Zero-point energy of AgF₂⁻ with the exact kinetic energy

In AgF₂⁻, let ρ₁ and ρ₂ be the vectors from the central Ag to the two F atoms, in units of 2.031 Å, and θ the angle between them. Put uᵢ = 1/|ρᵢ|, zᵢ = 1 − uᵢ and d = cos θ + 1. With the commonest isotopes and the centre of mass removed, in cm⁻¹,

H = −0.2151(∇₁² + ∇₂²) − (0.1955∇₁ + 0.1955∇₂)² + V₁ + V₂ + 0.2151(u₁² + u₂²)(36400d − 8000d²) + W,
Vᵢ = 189000zᵢ² − 342000zᵢ³ + 40000000zᵢ⁶,
W = −13000z₁z₂.

The potential was fitted to B3LYP/def2-TZVPPD gradients near equilibrium, except for the sixth powers, which were added to keep each Vᵢ above most of its quadratic term. The rounded numbers define H. Bound the lowest of its levels E₀ ≤ E₁ ≤ … with zero angular momentum and no exchange symmetry imposed. All claims are about this model, not about experiment.

Bounds, including any figure marked "at least", are rounded outwards (lower ones down, upper ones up), and the coefficients of inequalities in the safe direction. Gaps and percentages come from the printed bounds.

Three steps lead to a solvable operator below H. The term with the sum of gradients is the central Ag atom's kinetic energy, which is nonnegative and is dropped. By Sturm's theorem Vᵢ ≥ 155000zᵢ². And completing squares, −13000z₁z₂ ≥ −6500(z₁² + z₂²).

At zero angular momentum ψ depends only on the lengths ρᵢ and on c = cos θ, and on ρ₁ρ₂ψ each −∇ᵢ² acts as −∂²/∂ρᵢ² + uᵢ²L², with L² = −∂_c(1 − c²)∂_c. What is left therefore separates, since both bonds see the same angular operator L² + 36400d − 8000d². Its lowest levels λ are at least 269.09 and 806.39, as found in Legendre polynomials with the potential among high degrees replaced by its minimum.

Each bond is then a Kratzer problem k(−∂²/∂ρ² + λu²) + Dz², with levels D(1 − g/n²) for g = D/k and n = v + ½ + √(g + λ + ¼), v = 0, 1, …. For Ag–F, k = 0.2151 and D = 155000 − 6500 = 148500, so g ≈ 690377 and the lowest has n − √g ≈ 0.662064 and an energy of at least 236.37. Adding the two bonds' energies at the same λ, for quanta (v₁, v₂, angular), gives E₀ ≥ 472.74 from (0, 0, 0), E₁ ≥ 703.1 from (0, 0, 1), E₂ ≥ 828.69 from (0, 1, 0) and E₃ ≥ 828.69 from (1, 0, 0) (200 ms).

That bound on E₀ is 96.4 under the best upper bound below, or 17% of E₀. In the best trial state below (uncertified), the central atom's kinetic energy accounts for 48.5 of it, the lowered stretching curves for 36.8 and the cross terms for 7.9; the other 3.2 is gained by relaxing the state.

Now take ρ₁^865.7 exp(−864ρ₁) ρ₂^865.7 exp(−864ρ₂) (1 − cos θ)^232 times a polynomial in ρ₁, ρ₂ and cos θ. All integrals are rational multiples of its norm (2.6 s). The Ritz energy ε is an upper bound, and with E₁ ≥ 703.1 and the variance σ², Temple's lower bound is ε − σ²/(703.1 − ε), provided that the denominator is positive.

degree | functions | ε | σ² | Temple's bound | gap/E₀
0 | 1 | 570.1 | 922.4 | 563.1 | 1.2%
2 | 10 | 569.4 | 273.1 | 567.2 | 0.39%
4 | 35 | 569.138 | 2.760 | 569.116 | 0.0039%
6 | 84 | 569.13603 | 0.02365 | 569.13585 | 3.2×10⁻⁵%
8 | 165 | 569.136021 | 0.0003053 | 569.136018 | 5.3×10⁻⁷%

So 569.136018 ≤ E₀ ≤ 569.136021 for AgF₂⁻. The harmonic frequencies of this H are 477.48, 396.26, 135.13 and 135.13, and half their sum, 572, is too high by at least 2.8. The best state has ⟨zᵢ⟩ = 0.00320 and ⟨d⟩ = 0.0043, uncertified.

Gaps and ratios use the printed bounds unless stated. Intermediate decimals and uncertified values are each rounded from full precision. The final lower bound is the row of degree 8.